How much do the electrons of At¹⁵⁺ repel?

The astatine ion At¹⁵⁺ has 70 electrons and a fixed nucleus, with H = Σᵢ(−½∇ᵢ² − 85/rᵢ) + W (continuum, nonrelativistic, atomic units), where W sums 1/rᵢⱼ over 2415 pairs. Bound ⟨W⟩ and ⟨Σ1/rᵢ⟩ in an exact ground state, of energy E.

Bounds are rounded outwards (lower ones down, upper ones up). The gap and percentages come from the printed numbers.

The Hartree–Fock determinant [Xe] 4f¹⁴ 5d² ³F gives E ≤ −21195. So for any number t, a lower bound L on H + tW gives, in the ground state, t⟨W⟩ ≥ L − E ≥ L + 21195. Smearing the 70 electrons to Gaussians of width s lowers their repulsion, and their difference from a screening charge (charges q shaped like exp(−r²/a²)) has a positive Coulomb energy. Dropping that square gives Onsager's inequality W ≥ Σᵢu(rᵢ) − D, with u(r) = maxₛ[Σq erf(r/√(a² + s²))/r − 1/(√(2π)s)] and D = ΣΣqq′/√(π(a² + a′²)). That leaves independent electrons, whose lowest levels we add up. At t = 0, (q, a) = (3.5, 0.024), (13.8, 0.087), (31, 0.26), (21.5, 0.6) gives D ≤ 7535.96 (the unrounded sum of self-energies near 204, 873, 1475, 307 and cross terms near 604, 469, 141, 1761, 552, 1150). At a few radii, with one term for each Gaussian and the smeared electron's self-energy last, adding the terms as rounded:

r | best s | u(r) | screened charge 85 − ru
0.01 | 0.013 | 138 + 176 + 134 + 40 − 31 = 457 | 80.4
0.03 | 0.017 | 99 + 169 + 134 + 40 − 23 = 419 | 72.4
0.1 | 0.037 | 35.0 + 119.4 + 127.0 + 40.0 − 10.8 = 310.6 | 53.9
0.3 | 0.086 | 11.7 + 46.0 + 90.8 + 37.0 − 4.6 = 180.9 | 30.7
1 | 0.33 | 3.50 + 13.80 + 30.98 + 20.66 − 1.21 = 67.73 | 17.3

Lower bounds on the filled levels of −½∇² − 85/r + u are 1s² −3168.89, 2s² −552.99, 2p⁶ −535.50, 3s² −144.41, 3p⁶ −135.63, 3d¹⁰ −118.79, 4s² −42.87, 4p⁶ −38.86, 4d¹⁰ −31.28, 4f¹⁴ −20.86, 5s² −16.42, 5p⁶ −14.84, 5d² −12.04, so E ≥ −14016.96 − 7535.96 ≥ −21553. That gap, 358 or 1.7% of the upper bound's size, gets divided by t, so t can't be small, while a large t distorts the atom.

The ground state's kinetic energy is |E| (virial theorem), so rescaling it gives the sharper 2|E| − t⟨W⟩ ≤ 2√(|E||L|). As |E| − √(|E||L|) grows with |E| here, 21195 may stand for |E|. The table shows both versions.

t | L | ⟨W⟩, plain | ⟨W⟩, rescaled
−1 | −30345 | ≤ 9150 | ≤ 8332
−0.95 | −29828 | ≤ 9088 | ≤ 8314
−0.7 | −27358 | ≤ 8805 | ≤ 8244
−0.5 | −25528 | ≤ 8666 | ≤ 8264
−0.3 | −23832 | ≤ 8790 | ≤ 8533
−0.2 | −23036 | ≤ 9205 | ≤ 9014
−0.1 | −22276 | ≤ 10810 | ≤ 10676
0.07 | −21071 | ≥ 1771 | ≥ 1774
0.15 | −20544 | ≥ 4340 | ≥ 4373
0.2 | −20229 | ≥ 4830 | ≥ 4886
0.3 | −19645 | ≥ 5166 | ≥ 5264
0.5 | −18684 | ≥ 5022 | ≥ 5180
0.7 | −17894 | ≥ 4715 | ≥ 4915

At t = −0.7, with u and D multiplied by 0.3, (q, a) = (2.8, 0.021), (11.7, 0.07), (35.1, 0.19), (20.3, 0.38) gives 0.3D ≤ 3023.29 (the unrounded sum of self-energies near 44.7, 234, 776, 130 and cross terms near 152, 174, 50.6, 687, 208, 568) and, per electron, the lower bounds 1s² −3454.73, 2s² −776.88, 2p⁶ −770.70, 3s² −308.14, 3p⁶ −304.56, 3d¹⁰ −297.78, 4s² −159.25, 4p⁶ −157.21, 4d¹⁰ −153.38, 4f¹⁴ −148.14, 5s² −96.89, 5p⁶ −95.75, 5d² −93.64, so H + tW ≥ −24333.94 − 3023.29 ≥ −27358. Hence ⟨W⟩ ≤ 2(21195 − √(21195 × 27358))/(−0.7) ≤ 8244.

At t = 0.3, with u and D multiplied by 1.3, (q, a) = (4.1, 0.027), (15.8, 0.1), (28.8, 0.33), (17.2, 0.94) gives 1.3D ≤ 7721.77 (the unrounded sum of self-energies near 323, 1295, 1304, 163 and cross terms near 917, 523, 110, 1936, 422, 729) and, per electron, the lower bounds 1s² −3092.84, 2s² −498.52, 2p⁶ −476.96, 3s² −110.60, 3p⁶ −100.50, 3d¹⁰ −81.15, 4s² −20.68, 4p⁶ −16.61, 4d¹⁰ −9.17, 5s² −1.90, 5p⁶ −0.84, 6s² −0.10, 6p⁶ −0.05, 7s² −0.04, 5d⁶ −0.03, so H + tW ≥ −11922.50 − 7721.77 ≥ −19645. Hence ⟨W⟩ ≥ 2(21195 − √(21195 × 19645))/0.3 ≥ 5264.

So 5264 ≤ ⟨W⟩ ≤ 8244, around the determinant's 7250. The width is 41% of that value and 8.3 times the energy gap, and rescaling removed 15% of the plain interval. The virial theorem also gives 85⟨Σ1/rᵢ⟩ = ⟨W⟩ + 2|E|, so ⟨Σ1/rᵢ⟩ is between (5264 + 42390)/85 ≥ 560 and (8244 + 43106)/85 ≤ 605. The determinant has 2 × 84.5 + 2 × 20.0 + 6 × 20.0 + 2 × 7.8 + 6 × 7.8 + 10 × 7.7 + 2 × 3.5 + 6 × 3.4 + 10 × 3.2 + 14 × 3.0 + 2 × 1.6 + 6 × 1.5 + 2 × 1.4 ≈ 585, subshell by subshell. The ratio of repulsion to nuclear attraction, ⟨W⟩/(⟨W⟩ + 2|E|), lies between 0.108 and 0.163.